A quantum dot of 17 unit cubes in four layers

Layer 1:
· · · ·
· A · ·
· · · ·
· · · ·

Layer 2:
· B · ·
· C D ·
E F G H
I · · ·

Layer 3:
· J · ·
· K L ·
M N O ·
· P · ·

Layer 4:
· · · ·
· · · ·
· · · ·
· Q · ·

Layers are stacked along z, with x to the right and y up the page. Bound the lowest eigenvalue λ of the continuum −∇² in the union of A to Q, with ψ = 0 on its surface. How is the kinetic energy shared between the directions?

Bounds, including the ranges in percent, are rounded outwards (lower ones down, upper ones up). Gaps and those ranges come from the printed bounds.

Enlarging the dot lowers λ, so the enclosing 4×4×4 box gives λ ≥ π²(1/16 + 1/16 + 1/16) ≥ 1.850. The ball of the same volume 17, with a radius just under 1.5951, lies lower too (Faber–Krahn), so λ ≥ π²/1.5951² ≥ 3.879. Along a wall-to-wall chord of length ℓ, the kinetic energy is at least π²/ℓ² per unit probability. Summed over the axis-parallel chords through a point, 1/ℓ² is 1/16 + 1/9 + 1/4 = 61/144 in F, K and N; 1/9 + 1/9 + 1/4 = 17/36 in C; 1/16 + 1/4 + 1/4 = 9/16 in E and G; 1/9 + 1/4 + 1/4 = 11/18 in O; 1/4 + 1/4 + 1/4 = 3/4 in D and L; 1/16 + 1/4 + 1 = 21/16 in J and P; and no less in A, B, H, I, M and Q. So λ ≥ 61π²/144 ≥ 4.180.

A plane section, which costs at least its own lowest level (certified separately), can replace two of the chords. Each cube then pays for its section and for the chord normal to it.

normal | sections and their lower bounds | a cheapest cube | λ ≥
x | ABCFJKNPQ 3.20; DGLO 4.93; EIM 9.58; H 19.73 | F: 3.20 + π²/16 | 3.81
y | EFGHMNO 3.49; ACDKL 4.69; BJ, PQ 12.33; I 19.73 | N: 3.49 + π²/16 | 4.10
z | JKLMNOP 4.14; BCDEFGHI 4.28; A, Q 19.73 | K: 4.14 + π²/9 | 5.23

The inscribed 2×2×2 box CDFGKLNO gives λ ≤ 3π²/4 ≤ 7.403. A better trial state mixes the normalized ground states of three boxes, each extended by zero: u₁ on CDFGKLNO (2×2×2, level 7.403), u₂ on BCFJKN (1×3×2, level 13.44) and u₃ on EFGMNO (3×1×2, level 13.44). Where they overlap, (∫uᵢuⱼ, ∫∇uᵢ·∇uⱼ) is (0.486, 2.94) for u₁u₂ and u₁u₃; (0.256, 1.20) for u₂u₃. These are rounded to the safe side, and ψ = 10u₁ + u₂ + u₃ has ∫ψ² ≥ 121.952 and ∫|∇ψ|² ≤ 887.18, so λ ≤ 7.275.

Hersch's method gives each shared face its own number p, and adds p∫ψ² over that face to the energy on one side and −p∫ψ² on the other, which changes nothing in total. Each cube then separates into intervals with these Robin coefficients at their ends (∞ at walls), and λ is at least the lowest cube's level. The table gives each interval's two coefficients and its ground state, with rounded constants and coordinates measured within the cube, and adds up the exact levels, each rounded down.

cube | x ends: ground state | y | z | level ≥
A | (∞, ∞): sin(πx) | (∞, ∞): sin(πy) | (∞, −3.6): sinh(3.59z) | 9.86 + 9.86 − 12.93 = 6.79
B | (∞, ∞): sin(πx) | (−2.5, ∞): sinh(2.46(1−y)) | (∞, 0.2): sin(1.69z) | 9.86 − 6.08 + 2.85 = 6.63
C | (∞, 0.7): sin(1.92x) | (−0.2, 2.5): sin(0.994(1−y) + 0.38) | (3.6, 0.1): sin(1.30z + 0.35) | 3.68 + 0.98 + 1.69 = 6.35
D | (−0.7, ∞): sin(0.921(1−x)) | (0.1, ∞): sin(1.63(1−y)) | (∞, 0.2): sin(1.69z) | 0.84 + 2.66 + 2.85 = 6.35
E | (∞, −1.8): sinh(1.68x) | (3.6, ∞): sin(2.53(1−y)) | (∞, 0.2): sin(1.69z) | −2.82 + 6.39 + 2.85 = 6.42
F | (1.8, 0.2): sin(1.17x + 0.57) | (∞, 0.2): sin(1.69y) | (∞, −0.2): sin(1.43z) | 1.35 + 2.85 + 2.05 = 6.25
G | (−0.2, 3.6): sin(1.09(1−x) + 0.30) | (∞, −0.1): sin(1.50y) | (∞, 0.2): sin(1.69z) | 1.19 + 2.26 + 2.85 = 6.30
H | (−3.6, ∞): sinh(3.59(1−x)) | (∞, ∞): sin(πy) | (∞, ∞): sin(πz) | −12.93 + 9.86 + 9.86 = 6.79
I | (∞, ∞): sin(πx) | (∞, −3.6): sinh(3.59y) | (∞, ∞): sin(πz) | 9.86 − 12.93 + 9.86 = 6.79
J | (∞, ∞): sin(πx) | (−2.4, ∞): sinh(2.36(1−y)) | (−0.2, ∞): sin(1.43(1−z)) | 9.86 − 5.56 + 2.05 = 6.35
K | (∞, 0.3): sin(1.74x) | (−0.2, 2.4): sin(0.982(1−y) + 0.39) | (−0.1, ∞): sin(1.50(1−z)) | 3.03 + 0.96 + 2.26 = 6.25
L | (−0.3, ∞): sin(1.35(1−x)) | (0, ∞): cos(πy/2) | (−0.2, ∞): sin(1.43(1−z)) | 1.82 + 2.46 + 2.05 = 6.33
M | (∞, −2.4): sinh(2.36x) | (∞, ∞): sin(πy) | (−0.2, ∞): sin(1.43(1−z)) | −5.56 + 9.86 + 2.05 = 6.35
N | (2.4, 0.3): sin(1.30x + 0.50) | (3.1, 0.2): sin(1.32y + 0.40) | (0.2, ∞): sin(1.69(1−z)) | 1.69 + 1.73 + 2.85 = 6.27
O | (−0.3, ∞): sin(1.35(1−x)) | (∞, 0): sin(πy/2) | (−0.2, ∞): sin(1.43(1−z)) | 1.82 + 2.46 + 2.05 = 6.33
P | (∞, ∞): sin(πx) | (∞, −3.1): sinh(3.09y) | (∞, 3.6): sin(2.53z) | 9.86 − 9.54 + 6.39 = 6.71
Q | (∞, ∞): sin(πx) | (∞, ∞): sin(πy) | (−3.6, ∞): sinh(3.59(1−z)) | 9.86 + 9.86 − 12.93 = 6.79

Hence λ ≥ 6.25, set by F and K, which beats the planes' 5.23. Subdividing tightens this. Each row below uses the optimal p on its grid for the lower bound, and Rayleigh–Ritz with piecewise triquadratic functions for the upper one. Graded parts grow as 1:3:5 from both ends.

parts per side | numbers p | functions | lower | upper | gap/upper | time
1 | 23 | 49 | 6.32 | 6.90 | 8.4% | 8 ms
2 equal | 296 | 691 | 6.48 | 6.79 | 4.6% | 40 ms
4 equal | 2816 | 7015 | 6.61 | 6.76 | 2.2% | 0.6 s
4 graded | 2816 | 7015 | 6.652 | 6.748 | 1.4% | 0.6 s
6 graded | 10008 | 25499 | 6.693 | 6.742 | 0.73% | 7.1 s

Let T be the ground state's kinetic energy along one axis. Multiplying that term by t is the same as dividing lengths along the axis by √t, and the new level is at most 6.742 + (t − 1)T.

axis | t | lower | upper | hence
x | 0.64 | 5.816 | 5.902 | T ≤ 2.58
x | 1.44 | 7.56 | 7.68 | T ≥ 1.85
y | 0.64 | 5.852 | 5.934 | T ≤ 2.48
y | 1.44 | 7.53 | 7.66 | T ≥ 1.79
z | 0.64 | 5.791 | 5.882 | T ≤ 2.65
z | 1.44 | 7.68 | 7.79 | T ≥ 2.13

With 6.693 ≤ λ ≤ 6.742, T is 27% to 39% of λ along x (the best trial state has 32.8%), 26% to 38% of λ along y (the best trial state has 31.9%) and 31% to 40% of λ along z (the best trial state has 35.3%).